Building Bazley's bound for ¹A₁′, ³E′ and ¹E′ in C₃¹⁶⁺ (equilateral triangle, R = 0.3 bohr)

Two electrons move in the continuum around fixed nuclei: C(1), C(2) and C(3) form an equilateral triangle of side R, where R = 0.3. In atomic units Ĥ = h₁ + h₂ + 1/r₁₂, with h = −∇²/2 − 6/r_C(1) − 6/r_C(2) − 6/r_C(3). Energies omit the nuclear repulsion, 3·36/0.3 = 360. The point group is D3h, with C(1) at (0.17, 0, 0), C(2) at (−0.09, 0.15, 0) and C(3) at (−0.09, −0.15, 0). In each of the sectors ¹A₁′ (totally symmetric), ³E′ (transforming like x) and ¹E′, the levels are E₀ ≤ E₁ ≤ …, with each multiplet counted once. Which configurations carry the lower bound on E₀?

Bounds are rounded outwards (lower ones down, upper ones up). Gaps and percentages come from the printed numbers.

The states of h below −12.1 are counted by the eigenvalues above 1 of its Birman–Schwinger kernel. Expanding that in 1518 Sturmians, with a bound on the rest, shows that eigenvalue number 15 is at most 0.941, so there are only 14: 4×a₁′ + 3×e′ + 2×a₂″ + e″. Gaussian orbitals |i⟩ approximate those, and 2×e′ + e″ + 2×a₁′ + a₂″ more, marked °, allow for correlation. Bounds on their residuals prove h ≥ Σ eᵢ|i⟩⟨i| − 12.1(1 − P), where P projects on all 23. These are the main ones used below, with their radius about the centre of charge and their e:

orbital | √⟨r²⟩ | e
1a₁′ | 0.226 | −65.966
1e′ | 0.321 | −40.691
2a₁′ | 0.581 | −24.763
2e′ | 0.60 | −19.346
3a₁′ | 0.65 | −17.219
3e′ | 0.77 | −17.184
4a₁′ | 1.1 | −12.834
4e′° | 0.52 | −8.200
5e′° | 0.55 | −5.104
6a₁′° | 0.68 | −1.939

Without repulsion a configuration has its bare energy, the sum of its e. A state with an electron outside P is only known to lie above −65.966 − 12.1 = −78.066, a ceiling on every bound from these orbitals. Bazley's projection restores part of the repulsion: by Cauchy–Schwarz, 1/r₁₂ is at least the operator that is (Q r₁₂ Q)⁻¹ on a set Q of configurations and 0 elsewhere, so that replacement lowers every level. A bound is set either by an eigenvalue of the matrix inside Q or by something left outside. Q starts from the lowest configuration. Each later step adds the lowest one outside if that holds the bound down, and otherwise the one that gains most at that step. The first few give a certificate: with their bare energies D on a diagonal and a rounded matrix M ≥ Q r₁₂ Q, completing squares in D + M⁻¹ − x leaves as many negative ones as there are eigenvalues below x. That is done with the exact M⁻¹ and shown rounded, without terms under 0.0005, and rounding M and x can leave it a little below the table's row for the same configurations. The conclusions use each table's last row, and not these short certificates.

¹A₁′ has 6·7/2 (a₁′⊗a₁′) + 5·6/2 (e′⊗e′) + 3·4/2 (a₂″⊗a₂″) + 2·3/2 (e″⊗e″) = 45 configurations. From above, 128 correlated Gaussians give −127.5817, which leaves 4.3503 to recover from bare (1a₁′)².

added to Q | its bare energy | bound set by | E₀ ≥ | recovered
(1a₁′)² | −65.966 − 65.966 = −131.932 | Q's matrix | −128.507 | 78.7%
(1e′)² | −40.691 − 40.691 = −81.382 | Q's matrix | −128.346 | 82.4%
1a₁′ 2a₁′ | −65.966 − 24.763 = −90.729 | Q's matrix | −128.254 | 84.5%
1a₁′ 6a₁′° | −65.966 − 1.939 = −67.905 | Q's matrix | −128.193 | 85.9%
1a₁′ 4a₁′ | −65.966 − 12.834 = −78.800 | Q's matrix | −128.117 | 87.7%
1e′ 5e′° | −40.691 − 5.104 = −45.795 | Q's matrix | −128.074 | 88.7%
1e′ 3e′ | −40.691 − 17.184 = −57.875 | Q's matrix | −128.021 | 89.9%
all 45 |  | Q's matrix | −127.855 | 93.7%

For the first three, with x = −128.268:

rows of M | rows of M⁻¹, to four decimals | diagonal of D + M⁻¹ − x
0.293  −0.074  −0.075 | 3.6771  0.6259  0.4143 | 0.0131
−0.074  0.395  0.060 | 0.6259  2.6790  −0.1979 | 49.5650
−0.075  0.060  0.575 | 0.4143  −0.1979  1.8138 | 39.3528

The quadratic form is about 49.565(v₂ + 0.013v₁ − 0.004v₃)² + 39.352(v₃ + 0.011v₁)² + 0.0008v₁². Outside Q nothing is below 1a₁′ 3a₁′ at −83.185, so E₀ ≥ −128.268, against the table's −128.254.

³E′ has 6·5 (a₁′⊗e′) + 5·4/2 (e′⊗e′) + 3·2 (a₂″⊗e″) + 2·1/2 (e″⊗e″) = 47 configurations. From above, 128 correlated Gaussians give −103.8862, which leaves 2.7708 to recover from bare 1a₁′ 1e′.

added to Q | its bare energy | bound set by | E₀ ≥ | recovered
1a₁′ 1e′ | −65.966 − 40.691 = −106.657 | Q's matrix | −104.233 | 87.5%
1e′ 2a₁′ | −40.691 − 24.763 = −65.454 | Q's matrix | −104.184 | 89.3%
1a₁′ 3e′ | −65.966 − 17.184 = −83.150 | Q's matrix | −104.157 | 90.2%
1a₁′ 5e′° | −65.966 − 5.104 = −71.070 | Q's matrix | −104.109 | 92.0%
1e′ 6a₁′° | −40.691 − 1.939 = −42.630 | Q's matrix | −104.088 | 92.7%
1e′ 4a₁′ | −40.691 − 12.834 = −53.525 | Q's matrix | −104.066 | 93.5%
1e′ 4e′° | −40.691 − 8.200 = −48.891 | Q's matrix | −104.053 | 94.0%
all 47 |  | Q's matrix | −103.944 | 97.9%

For the first three, with x = −104.161:

rows of M | rows of M⁻¹, to four decimals | diagonal of D + M⁻¹ − x
0.413  −0.074  −0.064 | 2.5007  0.2739  0.1957 | 0.0047
−0.074  0.642  0.047 | 0.2739  1.5948  −0.0764 | 40.3018
−0.064  0.047  0.752 | 0.1957  −0.0764  1.3512 | 22.3622

The quadratic form is about 40.302(v₂ + 0.007v₁ − 0.002v₃)² + 22.362(v₃ + 0.009v₁)² + 0.0011v₁². Outside Q nothing is below 1a₁′ 2e′ at −85.312, so E₀ ≥ −104.161, against the table's −104.157.

¹E′ has 6·5 (a₁′⊗e′) + 5·6/2 (e′⊗e′) + 3·2 (a₂″⊗e″) + 2·3/2 (e″⊗e″) = 54 configurations. From above, 128 correlated Gaussians give −102.4316, which leaves 4.2254 to recover from bare 1a₁′ 1e′.

added to Q | its bare energy | bound set by | E₀ ≥ | recovered
1a₁′ 1e′ | −65.966 − 40.691 = −106.657 | Q's matrix | −103.412 | 76.8%
1a₁′ 3e′ | −65.966 − 17.184 = −83.150 | Q's matrix | −103.321 | 79.0%
1a₁′ 5e′° | −65.966 − 5.104 = −71.070 | Q's matrix | −103.139 | 83.3%
1e′ 4e′° | −40.691 − 8.200 = −48.891 | Q's matrix | −103.087 | 84.5%
1e′ 2e′ | −40.691 − 19.346 = −60.037 | Q's matrix | −103.010 | 86.3%
(1e′)² | −40.691 − 40.691 = −81.382 | Q's matrix | −102.973 | 87.2%
1a₁′ 2e′ | −65.966 − 19.346 = −85.312 | Q's matrix | −102.946 | 87.8%
all 54 |  | Q's matrix | −102.768 | 92.0%

For the first three, with x = −103.152:

rows of M | rows of M⁻¹, to four decimals | diagonal of D + M⁻¹ − x
0.309  −0.082  −0.066 | 3.5335  0.5644  0.6903 | 0.0285
−0.082  0.747  −0.191 | 0.5644  1.5757  0.6846 | 21.5777
−0.066  −0.191  0.494 | 0.6903  0.6846  2.3812 | 34.4632

The quadratic form is about 34.463(v₃ + 0.020v₁ + 0.020v₂)² + 21.564(v₂ + 0.026v₁)² + 0.0006v₁². Outside Q nothing is below 1a₁′ 2e′ at −85.312, so E₀ ≥ −103.152, against the table's −103.139.

Taking out of the full Q every configuration with an orbital of one symmetry lowers the bounds by:

orbitals | ¹A₁′ | ³E′ | ¹E′
a₁′ | 4.077 (to bare (1a₁′)²) | 2.713 (to bare 1a₁′ 1e′) | 3.889 (to bare 1a₁′ 1e′)
e′ | 0.291 | 2.713 (to bare 1a₁′ 1e′) | 3.889 (to bare 1a₁′ 1e′)
a₂″ | 0.061 | 0.014 | 0.047
e″ | 0.009 | 0.014 | 0.047

The full bounds took 12 s. In the vector that attains each (uncertified), the slack comes from the projected repulsion and from replacing h by e. Those two parts reach from the unrounded bound up to that vector's own true energy, and so need not add up to the gap to the Gaussians' upper bound. That gap is also given relative to the ionization energy (the ion's ground energy, from a separate trial function, less this level's upper bound: −65.962 + 127.581 = 61.619 for ¹A₁′, −65.962 + 103.886 = 37.924 for ³E′, −65.962 + 102.431 = 36.469 for ¹E′).

sector | leading weights | true − projected repulsion | ⟨h₁ + h₂⟩ − bare | gap
¹A₁′ | (1a₁′)² 0.999, 1a₁′ 2a₁′ 0.00036, (1e′)² 0.00032 | 4.3013 − 4.0282 = 0.2731 | 0.0109 | 0.2733 (0.44%)
³E′ | 1a₁′ 1e′ 0.999, 1a₁′ 3e′ 0.00018 | 2.7422 − 2.6932 = 0.0490 | 0.0109 | 0.0578 (0.15%)
¹E′ | 1a₁′ 1e′ 0.997, 1a₁′ 3e′ 0.00089, 1a₁′ 5e′° 0.00057 | 4.1498 − 3.8163 = 0.3335 | 0.0217 | 0.3364 (0.92%)